Free energy of the hard-core lattice gas on the deltoidal trihexagonal lattice

The infinite deltoidal trihexagonal lattice has sites A to F in each cell (x,y). The bonds are A–B, A–C, A–F(0,−1), B–D(−1,0), B–E, B–E(0,−1), C–D, C–E, C–E(1,−1), D–F, E–F, E–F(−1,0) and their translates, where a bare letter means cell 0. Each site holds n = 0 or 1 particles. The Boltzmann weight has a factor (1 − nᵢnⱼ) for each bond and (2/3)^nᵢ for each site. Z sums these weights on a box of N sites with free boundaries. Bound p = lim (ln Z)/N, which is −βf per site.

Bounds are rounded outwards (lower ones down, upper ones up). Gaps and percentages come from the printed numbers.

Give the states 0, 1 independent probabilities (1, 0) on A, D and E; (3/5, 2/5) on B, C and F, which breaks no exclusion. By Gibbs–Bogoliubov, p is at least any state's entropy plus its mean log weight, here 0.3365 + (1/5) ln(2/3), so p ≥ 0.2554.

Order the sites by y, then x, then letter, and write the weight as a product of one factor W per site, which depends on that site and on a few earlier ones, its shield. Summing over the last site turns its W into a number R(shield), and so on backwards, so each site multiplies Z by between min R and max R. Moving a positive factor from some sites in one W to their translates in another leaves p unchanged, and can make R more even. Each site is numbered 0, and its shield 1, 2, … is the first k of its list, but always includes those before the semicolon, with which it interacts.
A: F(0,−1); E(1,−1), D(−1,0), E(0,−1), F(−1,0), F(1,−1), E(2,−1), E(−1,0), E(3,−1), E(−2,0)
B: A, D(−1,0), E(0,−1); F(−1,0), E(1,−1), E(−1,0), E(2,−1), F(1,−1), E(3,−1), E(−2,0)
C: A, E(1,−1); F(−1,0), B, F(1,−1), E(2,−1), E(−1,0), E(3,−1), F(2,−1), E(−2,0)
D: C; E(1,−1), F(−1,0), B, F(1,−1), E(2,−1), E(3,−1), E(−1,0), F(2,−1), E(4,−1)
E: C, B, F(−1,0); D, E(−1,0), E(2,−1), E(1,−1), F(1,−1), E(−2,0), E(3,−1)
F: E, D; E(2,−1), E(1,−1), F(1,−1), E(3,−1), F(2,−1), F(−1,0), E(−1,0), E(4,−1)
States that break an exclusion within the shield cannot occur, and are left out.

With nothing moved, only the sites that interact with site 0 matter.
A: W = (1 − n₀n₁) · (2/3)^n₀, so R(0) = 1 + 2/3 = 5/3, R(1) = 1.
B: W = (1 − n₀n₁)(1 − n₀n₂)(1 − n₀n₃) · (2/3)^n₀, so R(000) = 1 + 2/3 = 5/3, and otherwise R = 1.
C: W = (1 − n₀n₁)(1 − n₀n₂) · (2/3)^n₀, so R(00) = 1 + 2/3 = 5/3, R(01) = R(10) = R(11) = 1.
D: W = (1 − n₀n₁) · (2/3)^n₀, so R(0) = 1 + 2/3 = 5/3, R(1) = 1.
E: W = (1 − n₀n₁)(1 − n₀n₂)(1 − n₀n₃) · (2/3)^n₀, so R(000) = 1 + 2/3 = 5/3, and otherwise R = 1.
F: W = (1 − n₀n₁)(1 − n₀n₂) · (2/3)^n₀, so R(00) = 1 + 2/3 = 5/3, R(01) = R(10) = R(11) = 1.
Hence 1 × 1 × 1 × 1 × 1 × 1 ≤ e^(6p) ≤ 5/3 × 5/3 × 5/3 × 5/3 × 5/3 × 5/3, and 0.000 ≤ p ≤ 0.511.

At k = 1, move factors from 1 of A to 0 of F; 3 of B to 0 of E; 1 of C to 0 of A; 2 of C to 0 of E; 1 of D to 0 of C; 2 of E to 0 of B; 2 of F to 0 of D and 1 of F to 0 of E.
A: W = (1 − n₀n₁) · (2/3)^n₀ · (8/5)^n₁ · (5/6)^n₀, so R(0) = 1 + 5/9 = 14/9, R(1) = 8/5.
B: W = (1 − n₀n₁)(1 − n₀n₂)(1 − n₀n₃) · (2/3)^(n₀ − n₃) · (3/4)^n₀, so R(010) = R(100) = R(110) = 1, and otherwise R = 3/2.
C: W = (1 − n₀n₁)(1 − n₀n₂) · (2/3)^n₀ · (6/5)^(n₁ + n₂) · (5/8)^n₀, so R(00) = 1 + 5/12 = 17/12, R(01) = R(10) = 6/5, R(11) = 36/25.
D: W = (1 − n₀n₁) · (2/3)^n₀ · (8/5)^n₁ · (5/6)^n₀, so R(0) = 1 + 5/9 = 14/9, R(1) = 8/5.
E: W = (1 − n₀n₁)(1 − n₀n₂)(1 − n₀n₃) · (2/3)^(2n₀) · (5/6)^(2n₀) · (4/3)^n₂, so R(000) = 1 + 25/81 = 106/81, R(001) = R(100) = R(101) = 1, and otherwise R = 4/3.
F: W = (1 − n₀n₁)(1 − n₀n₂) · (2/3)^n₀ · (5/8)^n₀ · (6/5)^(n₁ + n₂), so R(00) = 1 + 5/12 = 17/12, R(01) = R(10) = 6/5, R(11) = 36/25.
Hence 14/9 × 1 × 6/5 × 14/9 × 1 × 6/5 ≤ e^(6p) ≤ 8/5 × 3/2 × 36/25 × 8/5 × 4/3 × 36/25, and 0.208 ≤ p ≤ 0.394.

At k = 4, move factors from 2 of A to 0 of E; 1 of A to 0 of F; 3 of B to 0 of E; 1 of C to 0 of A; 2 of C to 0 of E; 1 of D to 0 of C; 2 of F to 0 of D; 1 of F to 0 of E; 1,2 of C to 0,2 of A and 1,2 of F to 0,4 of E.
A: With the exclusion already obeyed on 1–2 and 1–4, W = (1 − n₀n₁) · (2/3)^n₀ · (7/8)^n₂ · (13/9)^(−n₀ + n₀n₂ + n₁), so R(0100) = R(0101) = R(0110) = R(0111) = 7/8 + 7/12 = 35/24, R(1000) = R(1010) = 13/9, and otherwise R = 19/13.
B: With the exclusion already obeyed on 2–4, W = (1 − n₀n₁)(1 − n₀n₂)(1 − n₀n₃) · (2/3)^n₀ · (5/3)^n₃, so R(0100) = R(1000) = R(1001) = R(1100) = 1, and otherwise R = 5/3.
C: With the exclusion already obeyed on 1–4, W = (1 − n₀n₁)(1 − n₀n₂) · (2/3)^n₀ · (13/9)^(−n₀ + n₁ − n₁n₂ + n₂), so R(0000) = R(0001) = R(0010) = R(0011) = 1 + 6/13 = 19/13, and otherwise R = 13/9.
D: With the exclusion already obeyed on 1–2, W = (1 − n₀n₁) · (2/3)^n₀ · (13/9)^(−n₀ + n₁), so R(1000) = R(1001) = R(1010) = R(1011) = 13/9, and otherwise R = 19/13.
E: With the exclusion already obeyed on 1–4, W = (1 − n₀n₁)(1 − n₀n₂)(1 − n₀n₃) · (2/3)^n₀ · (8/7)^n₀ · (3/5)^n₀ · (9/13)^(2n₀ − n₀n₄), so R(0000) = 1 + 0.219 = 1.219, R(0001) = 1 + 0.316 = 1.316, and otherwise R = 1.000.
F: W = (1 − n₀n₁)(1 − n₀n₂) · (2/3)^n₀ · (9/13)^(n₀ − n₁ + n₁n₂ − n₂), so R(0000) = R(0001) = R(0010) = R(0011) = 1 + 6/13 = 19/13, and otherwise R = 13/9.
Hence, rounding outwards, 13/9 × 1 × 13/9 × 13/9 × 1.000 × 13/9 ≤ e^(6p) ≤ 19/13 × 5/3 × 19/13 × 19/13 × 1.317 × 19/13, and 0.245 ≤ p ≤ 0.385.

Next, arbitrary moved factors are optimized for each side separately, the lower one by a local search. The upper bound is then the Markov entropy decomposition, which replaces the entropy per site by that of a site given its shield. Gaps are relative to Δ ≈ 0.326, the midpoint of the best bounds.
k | shield states | p ≥ | p ≤ | gap/Δ | time
1 | 28 | 0.310 | 0.377 | 21% | 0.2 s
2 | 30 | 0.313 | 0.357 | 13% | 0.2 s
3 | 44 | 0.313 | 0.350 | 11% | 0.3 s
4 | 74 | 0.319 | 0.330 | 3.4% | 0.3 s
6 | 202 | 0.3256 | 0.3268 | 0.37% | 0.5 s
8 | 507 | 0.32603 | 0.32621 | 0.055% | 1 s
10 | 1,718 | 0.326095 | 0.326154 | 0.018% | 16 s

The Bethe approximation, 0.3235, lies 0.80% of Δ below the best lower bound. At k = 8, the upper bound is 0.511 with nothing moved, 0.3767 with one-site factors, 0.32996 with pairs, 0.32625 with triples and 0.32621 with four-site factors, as with all factors.

The local distribution that attains the k = 10 upper bound has, uncertified, ⟨nᵢ⟩ = 0.198, against 0.200 in the product state. With the weight (2/3)^(nᵢ) changed to w^(nᵢ), w = 100/153 gives p ≤ 0.322247 and w = 17/25 gives p ≤ 0.330094. As p is convex in ln w, with slope ⟨nᵢ⟩, chords to p ≥ 0.326095 prove 0.1943 ≤ ⟨nᵢ⟩ ≤ 0.2020, averaged over sites. For the entropy s = p − ⟨nᵢ⟩ ln(2/3) that means 0.4048 ≤ s ≤ 0.4081, out of ln 2 = 0.693.